N-representability conditions along a potential curve: starting from 6 electrons in 5 orbitals of the molecule C=C(S)OC with its C2–S bond stretched to 2.05 Å

We compare three geometries.
A. The molecule C₃H₆OS (SMILES C=C(S)OC, with its heavy atoms numbered from the left), with its C2–S bond stretched from 1.77 to 2.05 Å. Bond lengths in Å: S–H8 1.33.
B. The molecule C₃H₆OS, with its C2–S bond stretched from 1.77 to 2.95 Å. Bond lengths in Å: S–H8 1.33.
C. The molecule C₃H₆OS, with its C2–S bond stretched from 1.77 to 4.35 Å. Bond lengths in Å: S–H8 1.33.

We keep 6 electrons in 5 localized RHF/6-31G orbitals, and freeze the other 42. Filled in the mean field: 1 = σ(S–H8), 2 = p(S), 3 = σ(C2–S). Empty: 4 = σ*(C2–S), 5 = σ*(S–H8).

H = Σ h_pq E_pq + ½ Σ (pq|rs)(E_pq E_rs − δ_qr E_ps), where E_pq = a_p†a_q + b_p†b_q, and a and b annihilate up and down electrons. Our bounds are for this finite model, defined by these rounded integrals, with h_pq = h_qp, (pq|rs) = (qp|rs) = (rs|pq) and all others zero. Repulsion integrals under 10 were replaced by their mean field. All energies are in millihartree. H leaves out the nuclear repulsion and the frozen electrons' energy, which change with the geometry, so only the gaps can be compared between geometries. Each integral is given at A/B/C.
h11 = −2748/−2648/−2584, h22 = −2302/−2199/−2132, h33 = −2513/−1966/−1731, h44 = −1951/−1646/−1310, h55 = −1954/−1875/−1821, h13 = −147/−46/−12, h14 = 48/22/0, h15 = −177/−154/−148, h34 = 221/350/463, h35 = −47/−21/0, h45 = 24/1/2
(11|11) = 609/605/604, (11|22) = 392/390/388, (11|33) = 339/302/286, (11|44) = 330/268/208, (11|55) = 545/542/541, (22|22) = 463/465/462, (22|33) = 363/319/301, (22|44) = 351/282/218, (22|55) = 376/377/377, (33|33) = 534/381/314, (33|44) = 490/381/309, (33|55) = 327/293/279, (44|44) = 491/435/402, (44|55) = 319/261/204, (55|55) = 535/532/529
(12|12) = 28/27/26, (13|13) = 15/14/16, (14|14) = 15/12/0, (15|15) = 140/141/141, (23|23) = 21/16/16, (24|24) = 16/11/0, (25|25) = 19/19/19, (34|34) = 139/146/157, (35|35) = 13/10/11, (45|45) = 13/0/0
(11|13) = 11/0/0, (11|15) = −47/−50/−52, (11|34) = −72/−94/−114, (11|35) = 24/11/0, (11|45) = −10/0/0, (22|13) = 10/0/0, (22|15) = 72/72/72, (22|34) = −78/−101/−122, (33|13) = 23/11/0, (33|14) = −24/−11/0, (33|15) = 55/45/44, (33|34) = 47/14/−14, (33|45) = −13/0/0, (44|13) = 13/0/0, (44|14) = −16/−10/0, (44|15) = 55/38/26, (44|34) = 62/81/103, (55|15) = −64/−63/−61, (55|34) = −68/−89/−109, (55|35) = 17/0/0
(12|25) = 20/20/19, (13|14) = −14/−13/−11, (13|35) = 11/10/11, (13|45) = −11/0/0, (14|35) = −10/0/0, (14|45) = 12/0/0, (15|34) = −26/−28/−29, (23|24) = −16/−13/−11, (35|45) = −12/0/0

We want one set of conditions that bounds the energy E of the lowest singlet well at all three geometries. Which are needed where? The variational 2-RDM (two-electron reduced density matrix) lower bound, or bootstrap, is a semidefinite program. Its unknowns are the one- and two-body moments (expectation values), and it minimizes ⟨H⟩ under conditions that the true state meets. The moments that it finds, the minimizer, need not be those of any state. They can be taken real, and averaged over spin rotations and the changes of orbitals' signs that leave H unchanged. We start with the sum rules ⟨N⟩ = 6, ⟨E_pq N⟩ = 6⟨E_pq⟩ and ⟨S²⟩ = 0, and with ⟨O†O⟩ ≥ 0 for every O that removes two electrons (the P condition), adds two (Q) or moves one (G). At each step we try further conditions, going on to larger ones, up to a limit, if none gains much. We shortlist them by their results, and from that list keep the cheapest that lowers the largest gap at least three quarters as much as the best.

For orbital 1, say, α1 = a1†a1, β1 = b1†b1, α1′ = 1 − α1, n1 = E11, m1 = 2 − n1, S1 is its spin, and z1, s1 and d1 project on zero, single and double occupation. Numbers are computed in floating point unless they are called proved. Proved bounds are rounded outwards. Unproved energies and gains can be off by 1 in their last digit, as we round them so that they add up. Working uses the printed numbers, an expectation value given without working uses the unrounded moments, and a 0 may be a small number rounded.

The upper bounds come from trial states. Their main configurations are given as the number of electrons in each orbital, with their weights rounded down.
At A, the lowest singlet eigenvector is at −9306.776, with 22200 97.0%, 22020 1.8%, 02202 0.92%, 12111 0.10%, 20220 0.02%, 12120 0.02%.
At B, the lowest singlet eigenvector is at −8308.463, with 22200 88.7%, 22020 9.4%, 02202 0.84%, 22110 0.62%, 02022 0.09%, 12120 0.07%.
At C, the lowest singlet eigenvector is at −7817.033, with 22200 79.1%, 22020 16.1%, 22110 3.6%, 02202 0.75%, 02022 0.16%, 12111 0.05%.

Step 1. P, Q and G leave gaps of 1.263, 0.676 and 0.647.

We look at A. We show a few of the moments, rounded, in units of 10⁻⁴. We mostly pick ones that differ a lot from the trial state's, or that a test below depends on.
moment | meaning | trial state | minimizer
d4 | σ*(C2–S) doubly occupied | 188 | 197
m1n4 | holes in σ(S–H8) times electrons in σ*(C2–S) | 26 | 63
m3n5 | holes in σ(C2–S) times electrons in σ*(S–H8) | 22 | 58
n4n5 | electrons in σ*(C2–S) times electrons in σ*(S–H8) | 18 | 67
E51² | a pair from σ(S–H8) to σ*(S–H8) | −1932 | −1984
E31E54 | electrons from σ(S–H8) to σ(C2–S) and from σ*(C2–S) to σ*(S–H8) | 144 | 203
E41E53 | electrons from σ(S–H8) to σ*(C2–S) and from σ(C2–S) to σ*(S–H8) | 169 | 377
Against the trial state, the minimizer changes the terms of H that move no electrons by +1.28. Among the others, it saves most on moving a pair from σ(S–H8) to σ*(S–H8) (−0.73), then two electrons from σ(S–H8) and σ(C2–S) to σ*(C2–S) and σ*(S–H8) (−0.55), then a pair from σ(C2–S) to σ*(C2–S) (−0.52).
With K = n4 + n5 electrons excited, ⟨K(K − 1)⟩/⟨K⟩ would be 1 for double excitations alone. It is 1.02 in the trial state and 1.19 in the minimizer, whose excitations come in larger bunches.

To find the numbered tests, we scan thousands of simple inequalities at the minimizer, and pick a few that it breaks, favouring short ones with a large estimated gain.

Erdahl's T2 condition is ⟨O†O + OO†⟩ ≥ 0 for any sum O of products of a creator followed by two annihilators. The three-body terms cancel.
(1) This tests the amplitude for moving two electrons from σ(S–H8) and σ*(C2–S) to σ(C2–S) and σ*(S–H8) with the T2 operators u = b4†a3a4, v = b4†a1a5 and w = b5†a1a4, writing (u,v) for ⟨u†v + vu†⟩.
(u,u) = ⟨α3α4β4′ + α3′α4′β4⟩ = ⟨α4 − α3′α4 + α3′β4 − α4β4⟩ = 201 − 194 + 193 − 197 = 3
(v,v) = ⟨α1β4′α5 + α1′β4α5′⟩ = ⟨α5 + α1′β4 − α1′α5 − β4α5⟩ = 109 + 16 − 105 − 18 = 2
(w,w) = ⟨α1α4β5′ + α1′α4′β5⟩ = ⟨α4 − α1′α4 + α1′β5 − α4β5⟩ = 201 − 16 + 104 − 18 = 271
(u,v) = ⟨a1†a5†a4a3⟩ = 1
(u,w) = ⟨−a3†b5†b4a1⟩ = −49
(v,w) = ⟨−a5†b5†b4a4⟩ = −37
For O = 8u + 5v + 2w, (O,O) = 64(3) + 25(2) + 4(271) + 80(1) + 32(−49) + 20(−37) = −902, which is impossible. The trial state gives 263. Mixing in 902/1165 ≈ 77% of the trial state would repair it, so alone it can close at most that much of the gap.

T1 is like T2, but for products of three annihilators.
(2) This tests the amplitude for moving two electrons from σ(S–H8) and σ*(C2–S) to σ(C2–S) and σ*(S–H8) with the T1 operators u = a3a4b5, v = a1a5b5 and w = a1a4b4.
(u,u) = ⟨α3α4β5 + α3′α4′β5′⟩ = ⟨α3′ − α3′α4 − α3′β5 + α4β5⟩ = 195 − 194 − 15 + 18 = 4
(v,v) = ⟨α1α5β5 + α1′α5′β5′⟩ = ⟨α1′ − α1′α5 − α1′β5 + α5β5⟩ = 106 − 105 − 104 + 106 = 3
(w,w) = ⟨α1α4β4 + α1′α4′β4′⟩ = ⟨α1′ − α1′α4 − α1′β4 + α4β4⟩ = 106 − 16 − 16 + 197 = 271
(u,v) = ⟨a1†a5†a4a3⟩ = 1
(u,w) = ⟨a3†b5†b4a1⟩ = 49
(v,w) = ⟨a5†b5†b4a4⟩ = 37
For O = 4u + 3v − w, (O,O) = 16(4) + 9(3) + 271 + 24(1) − 8(49) − 6(37) = −228, which is impossible. The trial state gives 69. So alone it can close at most 228/297 ≈ 77% of the gap.

We look at B.
moment | meaning | trial state | minimizer
m1n5 | holes in σ(S–H8) times electrons in σ*(S–H8) | 387 | 410
m3n5 | holes in σ(C2–S) times electrons in σ*(S–H8) | 49 | 86
n4n5 | electrons in σ*(C2–S) times electrons in σ*(S–H8) | 47 | 93
E31² | a pair from σ(S–H8) to σ(C2–S) | 52 | 176
E41E53 | electrons from σ(S–H8) to σ*(C2–S) and from σ(C2–S) to σ*(S–H8) | −234 | −88
Against the trial state, the minimizer changes the terms of H that move no electrons by +0.88. Among the others, it saves most on moving two electrons from σ(S–H8) and σ(C2–S) to σ*(C2–S) and σ*(S–H8) (−0.77), then an electron from σ(C2–S) to σ*(C2–S) (−0.37), then a pair from σ(S–H8) to σ*(C2–S) (−0.36).

(3) This tests the amplitude for moving a pair from σ(S–H8) to σ(C2–S) with the T1 operators u = a1b1a5, v = a2b2a5 and w = a3b3a5.
(u,u) = ⟨α1β1α5 + α1′β1′α5′⟩ = ⟨α5 + α1′β1′ − α1′α5 − β1′α5⟩ = 106 + 100 − 104 − 101 = 1
(v,v) = ⟨α2β2α5 + α2′β2′α5′⟩ = ⟨α5 + α2′β2′ − α2′α5 − β2′α5⟩ = 106 + 7 − 4 − 4 = 105
(w,w) = ⟨α3β3α5 + α3′β3′α5′⟩ = ⟨α5 + α3′β3′ − α3′α5 − β3′α5⟩ = 106 + 952 − 22 − 21 = 1015
(u,v) = ⟨a2†b2†b1a1⟩ = 24
(u,w) = ⟨a3†b3†b1a1⟩ = 88
(v,w) = ⟨a3†b3†b2a2⟩ = 58
For O = 19u − 3v − w, (O,O) = 361(1) + 9(105) + 1015 − 114(24) − 38(88) + 6(58) = −3411, which is impossible. The trial state gives 555.

We look at C. The unit is now 10⁻⁵.
moment | meaning | trial state | minimizer
d5 | σ*(S–H8) doubly occupied | 987 | 1045
n4n5 | electrons in σ*(C2–S) times electrons in σ*(S–H8) | 804 | 1249
S1·S4 | spin correlation of σ(S–H8) and σ*(C2–S) | 2 | −78
S1·S5 | spin correlation of σ(S–H8) and σ*(S–H8) | −49 | −48
E41E53 | electrons from σ(S–H8) to σ*(C2–S) and from σ(C2–S) to σ*(S–H8) | −1485 | 3068
Against the trial state, the minimizer changes the terms of H that move no electrons by +0.70. Among the others, it saves most on moving two electrons from σ(S–H8) and σ(C2–S) to σ*(C2–S) and σ*(S–H8) (−1.16).

(4) X = α1′ + β5 − α5 takes integer values, so X(X − 1) ≥ 0.
⟨½X(X − 1)⟩ = ⟨α5 − α1′α5 + α1′β5 − α5β5⟩ = 1067 − 1040 + 1008 − 1045 = −10, which is impossible. The trial state gives 1.3.

Braces limit O to some orbitals. Three sets in braces give the orbitals for each of O's three factors. Doublet or quartet limits O to that spin. We can ask that a few orbitals have a positive reduced density matrix, with only the electron numbers and spins that the other orbitals can complete. Its higher moments are new unknowns, shared with any other condition on those orbitals.
A condition's cost is its number of Lagrange multipliers: one for an equation or inequality, and r(r + 1)/2 for each spin block with r rows, which makes 1000 for P, Q and G. Its gain is the rise in the bound when we add it and solve again.
To search for good orbitals for a type of condition, we estimate the gains of many choices at one geometry, solve with up to three of the most promising, and list the best at that geometry. Other candidates may just take the orbitals of a numbered test. In all we solve with 24 conditions, and list 13.
condition | cost | gain at A | gain at B | gain at C | largest gap
(1) alone | 1 | 0.376 | 0.000 | 0.000 | 0.887
(2) alone | 1 | 0.262 | 0.000 | 0.000 | 1.001
T1 on {1,2} | 3 | 0.000 | 0.000 | 0.000 | 1.263
(2) with any coefficients | 6 | 0.266 | 0.005 | 0.068 | 0.997
(1) with any coefficients | 6 | 0.407 | 0.032 | 0.079 | 0.856
(3) with any coefficients | 6 | 0.136 | 0.189 | 0.140 | 1.127
density matrix of {1,5} | 15 | 0.000 | 0.010 | 0.021 | 1.263
T2 on {2,3} | 39 | 0.005 | 0.000 | 0.000 | 1.258
T2 on {1}†{1,3}{4,5} | 46 | 0.315 | 0.023 | 0.086 | 0.948
T2 on {1,5}†{5}{3,4} | 46 | 0.475 | 0.077 | 0.193 | 0.788
T1 on {5}{1,2,3}{1,2,3} | 51 | 0.139 | 0.198 | 0.140 | 1.124
T1 on {4,5}{4,5}{1,3,5} | 58 | 0.469 | 0.101 | 0.176 | 0.794
quartet T2 on {1,3}†{1,4,5}{3,4,5} | 78 | 0.577 | 0.167 | 0.172 | 0.686
We keep T2 on {1,5}†{5}{3,4}, and the gaps become 0.788, 0.599 and 0.454.

Step 2. The largest gap is at A. The unit is now 10⁻⁴.
moment | meaning | trial state | minimizer
d4 | σ*(C2–S) doubly occupied | 188 | 194
m1n4 | holes in σ(S–H8) times electrons in σ*(C2–S) | 26 | 67
n4n5 | electrons in σ*(C2–S) times electrons in σ*(S–H8) | 18 | 76
S4·S5 | spin correlation of σ*(C2–S) and σ*(S–H8) | −7 | −10
E51E43 | electrons from σ(S–H8) to σ*(S–H8) and from σ(C2–S) to σ*(C2–S) | 449 | 587
⟨K(K − 1)⟩/⟨K⟩ is 1.20, against 1.02 in the trial state.

(5) W = 2 S4·S5 + S3·S4 vanishes unless σ*(C2–S) has an unpaired electron. If only orbital 5 has one too, W ≥ −3/2, and if only 3 has, W ≥ −¾. If both have, W is ¾ in the quartet and −¾ ± ½√3 in the doublets. So, rounding down, W ≥ −(13/8) s4.
⟨(13/8) s4 + 2 S4·S5 + S3·S4⟩ = (13/8)(13) + 2(−10) + (−4) ≈ −2.9, which is impossible. The trial state gives 1.

(6) This tests the amplitude for moving a pair from σ*(C2–S) to σ*(S–H8) with the T2 operators u = b4†a1a5, v = b4†a3a4 and w = b5†a1a4.
(u,u) = ⟨α1β4′α5 + α1′β4α5′⟩ = ⟨α5 + α1′β4 − α1′α5 − β4α5⟩ = 108 + 18 − 101 − 22 = 3
(v,v) = ⟨α3α4β4′ + α3′α4′β4⟩ = ⟨α4 − α3′α4 + α3′β4 − α4β4⟩ = 200 − 192 + 190 − 194 = 4
(w,w) = ⟨α1α4β5′ + α1′α4′β5⟩ = ⟨α4 − α1′α4 + α1′β5 − α4β5⟩ = 200 − 16 + 99 − 22 = 261
(u,v) = ⟨a1†a5†a4a3⟩ = 1
(u,w) = ⟨−a5†b5†b4a4⟩ = −38
(v,w) = ⟨−a3†b5†b4a1⟩ = −35
For O = 5u + 4v + w, (O,O) = 25(3) + 16(4) + 261 + 40(1) + 10(−38) + 8(−35) = −220, which is impossible. The trial state gives 106. So alone it can close at most 220/326 ≈ 67% of the gap.

We solve with 19 conditions, and list 9.
condition | cost | gain at A | gain at B | gain at C | largest gap
(6) alone | 1 | 0.136 | 0.000 | 0.000 | 0.652
(6) with any coefficients | 6 | 0.177 | 0.002 | 0.003 | 0.611
quartet T2 on {1,3}†{1,3}{3,5} | 21 | 0.048 | 0.041 | 0.006 | 0.740
T1 on {1}{4,5}{1,4,5} | 22 | 0.027 | 0.003 | 0.000 | 0.761
T2 on {1,3} | 39 | 0.007 | 0.000 | 0.000 | 0.781
T2 on {2,4} | 39 | 0.001 | 0.000 | 0.006 | 0.787
(5) for every choice of orbitals | 60 | 0.013 | 0.001 | 0.010 | 0.775
quartet T2 on {1,3,4,5}†{1,5}{3,5} | 78 | 0.134 | 0.162 | 0.105 | 0.654
T2 on {1}†{3,4}{1,4,5} | 81 | 0.106 | 0.019 | 0.003 | 0.682
We keep (6) alone, and the gaps become 0.652, 0.599 and 0.454.

Step 3. The largest gap is at A. The unit is now 10⁻⁵.
moment | meaning | trial state | minimizer
m2 | holes in p(S) | 100 | 240
z1 | σ(S–H8) empty | 951 | 961
m1m3 | holes in σ(S–H8) times holes in σ(C2–S) | 213 | 461
n4n5 | electrons in σ*(C2–S) times electrons in σ*(S–H8) | 182 | 569
E51E43 | electrons from σ(S–H8) to σ*(S–H8) and from σ(C2–S) to σ*(C2–S) | 4489 | 5510

(7) This tests the amplitude for moving two electrons from σ(S–H8) and σ*(C2–S) to σ(C2–S) and σ*(S–H8) with the T2 operators u = b3†a1a5, v = b3†a3a4 and w = b1†a3a5.
(u,u) = ⟨α1β3′α5 + α1′β3α5′⟩ = ⟨α1′ − α1′β3′ − α1′α5 + β3′α5⟩ = 1024 − 146 − 998 + 120 = 0
(v,v) = ⟨α3β3′α4 + α3′β3α4′⟩ = ⟨α3′ − α3′β3′ − α3′α4 + β3′α4⟩ = 1953 − 1880 − 1939 + 1914 = 48
(w,w) = ⟨β1′α3α5 + β1α3′α5′⟩ = ⟨α3′ − β1′α3′ + β1′α5 − α3′α5⟩ = 1953 − 146 + 976 − 101 = 2682
(u,v) = ⟨a1†a5†a4a3⟩ = 14
(u,w) = ⟨−a3†b3†b1a1⟩ = −235
(v,w) = ⟨−a5†b3†b1a4⟩ = −362
For O = 6u + 4v + w, (O,O) = 36(0) + 16(48) + 2682 + 48(14) + 12(−235) + 8(−362) = −1594, which is impossible. The trial state gives 626. So alone it can close at most 1594/2220 ≈ 72% of the gap.

(8) W = S1·S3 − S1·S4 vanishes unless σ(S–H8) has an unpaired electron. If only orbital 3 has one too, W ≥ −¾, and if only 4 has, W ≥ −¼. If both have, W is 0 in the quartet and ±½√3 in the doublets. So, rounding down, W ≥ −⅞ s1.
⟨⅞ s1 + S1·S3 − S1·S4⟩ = ⅞(127) + (−93) − 33 ≈ −14.9, which is impossible. The trial state gives 8. So alone it can close at most 14.9/22.9 ≈ 65% of the gap.

We solve with 29 conditions, and list 12. From a long list like this one we also drop some at random, but never the best of all at that geometry.
condition | cost | gain at A | gain at B | gain at C | largest gap
(8) alone | 1 | 0.005 | 0.000 | 0.000 | 0.647
(7) alone | 1 | 0.040 | 0.000 | 0.000 | 0.612
(7) with any coefficients | 6 | 0.045 | 0.021 | 0.000 | 0.607
density matrix of {1,3} | 15 | 0.004 | 0.000 | 0.000 | 0.648
T1 on {1,2,5} | 37 | 0.030 | 0.024 | 0.046 | 0.622
T2 on {3,4} | 39 | 0.000 | 0.005 | 0.000 | 0.652
T2 on {4,5}†{5}{1,4} | 46 | 0.002 | 0.003 | 0.018 | 0.650
(8) for every choice of orbitals | 60 | 0.006 | 0.001 | 0.009 | 0.646
quartet T2 on {1,3,4,5}†{1,5}{3,5} | 78 | 0.140 | 0.162 | 0.105 | 0.512
density matrix of {1,3,5} | 91 | 0.162 | 0.156 | 0.096 | 0.490
quartet T2 on {1,4,5}†{1,4,5}{3,4,5} | 171 | 0.411 | 0.348 | 0.225 | 0.251
T2 on {1,4}†{1,5}{3,4} | 172 | 0.130 | 0.054 | 0.004 | 0.545
We keep quartet T2 on {1,4,5}†{1,4,5}{3,4,5}, and the gaps become 0.241, 0.251 and 0.229.

Step 4. The largest gap is at B. The unit is now 10⁻⁴.
moment | meaning | trial state | minimizer
m1m3 | holes in σ(S–H8) times holes in σ(C2–S) | 54 | 20
m3n5 | holes in σ(C2–S) times electrons in σ*(S–H8) | 49 | 19
E43n4 | an electron from σ(C2–S) to σ*(C2–S), times electrons in σ*(C2–S) | −351 | −357
E42E23 | electrons from p(S) to σ*(C2–S) and from σ(C2–S) to p(S) | 0 | 4
E51E43 | electrons from σ(S–H8) to σ*(S–H8) and from σ(C2–S) to σ*(C2–S) | 515 | 588

(9) This tests the amplitude for moving an electron from σ(C2–S) to σ*(C2–S) with the T2 operators u = b2†a2a4, v = b4†a3a4 and w = b3†a3a4.
(u,u) = ⟨α2β2′α4 + α2′β2α4′⟩ = ⟨α2′ − α2′β2′ − α2′α4 + β2′α4⟩ = 7 − 5 − 5 + 4 = 1
(v,v) = ⟨α3α4β4′ + α3′α4′β4⟩ = ⟨α4 − α3′α4 + α3′β4 − α4β4⟩ = 1000 − 991 + 956 − 962 = 3
(w,w) = ⟨α3β3′α4 + α3′β3α4′⟩ = ⟨α3′ − α3′β3′ − α3′α4 + β3′α4⟩ = 991 − 952 − 991 + 956 = 4
(u,v) = ⟨−a2†b4†b2a3⟩ = −2
(u,w) = ⟨−a2†b3†b2a3⟩ = 0
(v,w) = ⟨b4†b3α3′ − b4†b3α4⟩ = −175 − (−179) = 4
For O = 2u + 2v − w, (O,O) = 4(1) + 4(3) + 4 + 8(−2) − 4(0) − 4(4) = −12, which is impossible. The trial state gives 0.1.

We solve with 27 conditions, and list 12.
condition | cost | gain at A | gain at B | gain at C | largest gap
(9) with any coefficients | 6 | 0.000 | 0.028 | 0.021 | 0.241
T2 on {3,4}†{3}{1,4} | 46 | 0.008 | 0.010 | 0.012 | 0.241
T2 on {2,3,4}†{4}{2,3} | 99 | 0.000 | 0.030 | 0.021 | 0.241
T2 on {1,3,4,5}†{3,4}{3,4} | 146 | 0.007 | 0.011 | 0.051 | 0.240
quartet T2 on {2,3,4}†{1,3,4}{2,3,4} | 171 | 0.016 | 0.039 | 0.027 | 0.225
T2 on {3,4}†{1,4}{3,5} | 172 | 0.030 | 0.011 | 0.013 | 0.240
T1 on {3,4}{1,3,5}{1,4,5} | 181 | 0.011 | 0.013 | 0.056 | 0.238
density matrices of {1,3,4}, {1,3,5}, {2,3,4} and {3,4,5} | 364 | 0.135 | 0.113 | 0.097 | 0.138
T1 on {2,4}{3,4,5}{1,2,3,5} | 480 | 0.057 | 0.053 | 0.059 | 0.198
quartet T2 on {1,2,3,5}†{1,3,4,5}{2,3,4,5} | 820 | 0.152 | 0.104 | 0.073 | 0.156
all of T1 | 875 | 0.186 | 0.151 | 0.130 | 0.100
T2 on {1,3,4,5}†{4,5}{1,3,4} | 1200 | 0.122 | 0.118 | 0.128 | 0.133
We keep all of T1, and the gaps become 0.055, 0.100 and 0.099.

T2′ extends T2 by letting each of its two squares add its own single annihilators, on any of the same orbitals, to O.
The non-parallelity error, the largest gap less the smallest, has gone from 0.616 to 0.045. For comparison, P, Q and G would leave 0.136, 0.125 and 0.144 with all of T1 at a cost of 875, or 0.001, 0.002 and 0.006 with all of T2′ at a cost of 10455.

For the conditions that we kept, the Lagrange multipliers write H as a constant plus terms with nonnegative expectation values (a sum-of-squares certificate, too long to print). Rounding them and the trial states, checking in exact arithmetic and rounding the result outwards proves −9306.832 ≤ E(A) ≤ −9306.775, −8308.563 ≤ E(B) ≤ −8308.462 and −7817.132 ≤ E(C) ≤ −7817.032.
Evaluating the certificate in the trial state shows where the remaining gap at B is, rounded so as to add up: 0.004 in P, 0.030 in Q, 0.040 in G, 0.007 in quartet T2 on {1,4,5}†{1,4,5}{3,4,5} and 0.019 in all of T1. The other conditions have under 0.001 each.